Freezing one spin at a time: a lower bound for an 11-site piece of the triangular lattice in the Hubbard model

The sites, with one orbital each, lie on a triangular grid:

 1   2       3
   4   5   6   7
 8       9
  10  11

The 15 nearest-neighbour bonds are 1–2, 4–5–6–7, 10–11, 1–4, 2–4, 2–5, 3–6, 3–7, 4–8, 5–9, 6–9, 8–10 and 9–11. The Hamiltonian is H = −t Σ hᵢⱼ + U Σ nᵢ↑nᵢ↓, where hᵢⱼ = Σσ (c†ᵢσ cⱼσ + h.c.) hops along a bond. Here t = 1 and U = 3, so energies are in units of t.

We bound E₀, the lowest energy of this finite lattice model with 10 electrons, from below using only 11×11 matrices.

Bounds are rounded outwards (lower ones down, upper ones up), unless marked “about”. Gaps and percentages come from the printed numbers.

The one-electron levels are −3.086, −2.199, −1.528, −1.026, −0.161, 0.639, 1 (twice), 1.435, 1.796 and 2.130, so 10 free electrons close a shell below a gap of 0.800. Minimizing the one-body part and the interaction separately gives about −16.00. From above, the best determinant found, which breaks spin symmetry with |n↑ − n↓| up to 0.72, gives −9.219 and a Lanczos vector of spin 0 over 213,444 determinants gives E₀ ≤ −10.506, a correlation energy of 1.287.

Every multiplet has a state with five electrons of each spin. Write H = H↑ + H↓, where H↑ has the up spins' one-body terms and half of the interaction. The down electrons don't move in H↑ (a Falicov–Kimball model), so its minimum is found by freezing them on five sites, raising those by 1.5, and filling the lowest five levels. H↓ has the same minimum. There are 462 patterns, in 336 symmetry classes, and all were bounded in interval arithmetic in 0.02 s. These are the lowest eight and the highest two. A bond is cut if just one of its ends holds a frozen electron.

frozen on | equivalent patterns | bonds cut | moving electrons there | energy ≥
{2, 3, 4, 9, 10} | 2 | 12 | 1.13 | −5.6819
{2, 3, 4, 6, 10} | 2 | 11 | 1.17 | −5.6805
{2, 3, 4, 6, 9} | 2 | 10 | 1.18 | −5.6740
{2, 3, 6, 9, 10} | 2 | 10 | 1.14 | −5.6664
{2, 4, 6, 9, 10} | 1 | 12 | 1.20 | −5.6176
{2, 3, 4, 7, 9} | 1 | 10 | 1.22 | −5.6017
{2, 3, 7, 9, 10} | 1 | 10 | 1.17 | −5.5994
{3, 4, 6, 9, 10} | 2 | 11 | 1.18 | −5.5988
{1, 2, 8, 10, 11} | 1 | 5 | 1.89 | −4.6217
{5, 8, 9, 10, 11} | 1 | 5 | 1.92 | −4.5778

With {2, 3, 4, 9, 10} frozen, the filled levels are −2.533, −1.587, −0.951, −0.533 and −0.078, and the next is 1.108. No pattern cuts more than its 12 bonds. Before rounding, the filled levels add up to the table's first energy, so E₀ ≥ 2×(−5.6819) = −11.3638. That closes 84% of the distance from −16.00 to the upper bound and leaves 67% of the correlation energy.

Nothing yet makes the frozen and the moving electrons share one density, as the two spins do at Sᶻ = 0 in any multiplet. Adding Σ wᵢ(nᵢ↑ − nᵢ↓) to H↑ and subtracting it from H↓ leaves H unchanged, and keeps the halves mirror images. A moving electron now pays wᵢ and a frozen one −wᵢ. The table gives mean densities per spin and site for the pattern above, each rounded on its own, and tuned values of w, with w₁ = 0.

equivalent sites | frozen | moving | trial state | w
1 | 0 | 0.70 | 0.48 | 0
2 | 1 | 0.21 | 0.43 | −0.07
3, 7 | 1/2 | 0.37 | 0.42 | −0.06
4 | 1 | 0.26 | 0.44 | 0
5 | 0 | 0.61 | 0.45 | 0.1
6 | 0 | 0.44 | 0.40 | 0
8 | 0 | 0.79 | 0.52 | 0.25
9 | 1 | 0.24 | 0.46 | 0.1
10 | 1 | 0.24 | 0.48 | 0.12
11 | 0 | 0.77 | 0.51 | 0.09

lowest patterns now | bonds cut | filled levels' sum ≥ | Σw over the pattern | energy ≥
{1, 3, 5, 8, 11} | 12 | −5.0869 | 0.38 | −5.4669
{1, 3, 5, 8, 10} | 10 | −5.0525 | 0.41 | −5.4625
{2, 3, 6, 8, 9} | 10 | −5.2425 | 0.22 | −5.4625
{2, 5, 6, 8, 11} | 11 | −5.0910 | 0.37 | −5.4610
{2, 3, 6, 8, 11} | 11 | −5.2508 | 0.21 | −5.4608
{1, 3, 4, 5, 10} | 10 | −5.3003 | 0.16 | −5.4603

So E₀ ≥ 2×(−5.4669) = −10.9338, and the gap shrinks by 50%, to 33% of the correlation energy. For other U and electron numbers N the same steps give:

U | N | a lowest pattern at w = 0 | bonds cut | E₀ ≥ | with tuned w | E₀ ≤ (determinant)
−4 | 10 | {1, 3, 5, 8, 11} | 12 | −29.017 | −28.552 | −26.498
0.5 | 10 | {2, 3, 4, 6, 7} | 7 | −15.061 | −14.893 | −14.830
2 | 10 | {2, 3, 4, 6, 10} | 11 | −12.644 | −12.221 | −11.351
4 | 10 | {2, 3, 4, 9, 10} | 12 | −10.337 | −9.923 | −7.654
8 | 10 | {2, 3, 6, 9, 10} | 10 | −7.726 | −7.450 | −4.810
16 | 10 | {2, 3, 7, 9, 10} | 10 | −5.916 | −5.603 | −3.219
3 | 4 | {10, 11} | 2 | −10.501 | −9.628 | −9.174
3 | 6 | {1, 8, 10} | 4 | −12.477 | −12.046 | −11.163
3 | 8 | {1, 2, 3, 8} | 7 | −12.918 | −12.473 | −11.237
3 | 12 | {2, 3, 4, 6, 7, 11} | 9 | −7.795 | −7.195 | −5.278
3 | 14 | {2, 4, 5, 6, 9, 10, 11} | 6 | −2.289 | −1.606 | −0.192
3 | 16 | {2, 4, 5, 6, 8, 9, 10, 11} | 4 | 4.706 | 5.611 | 6.486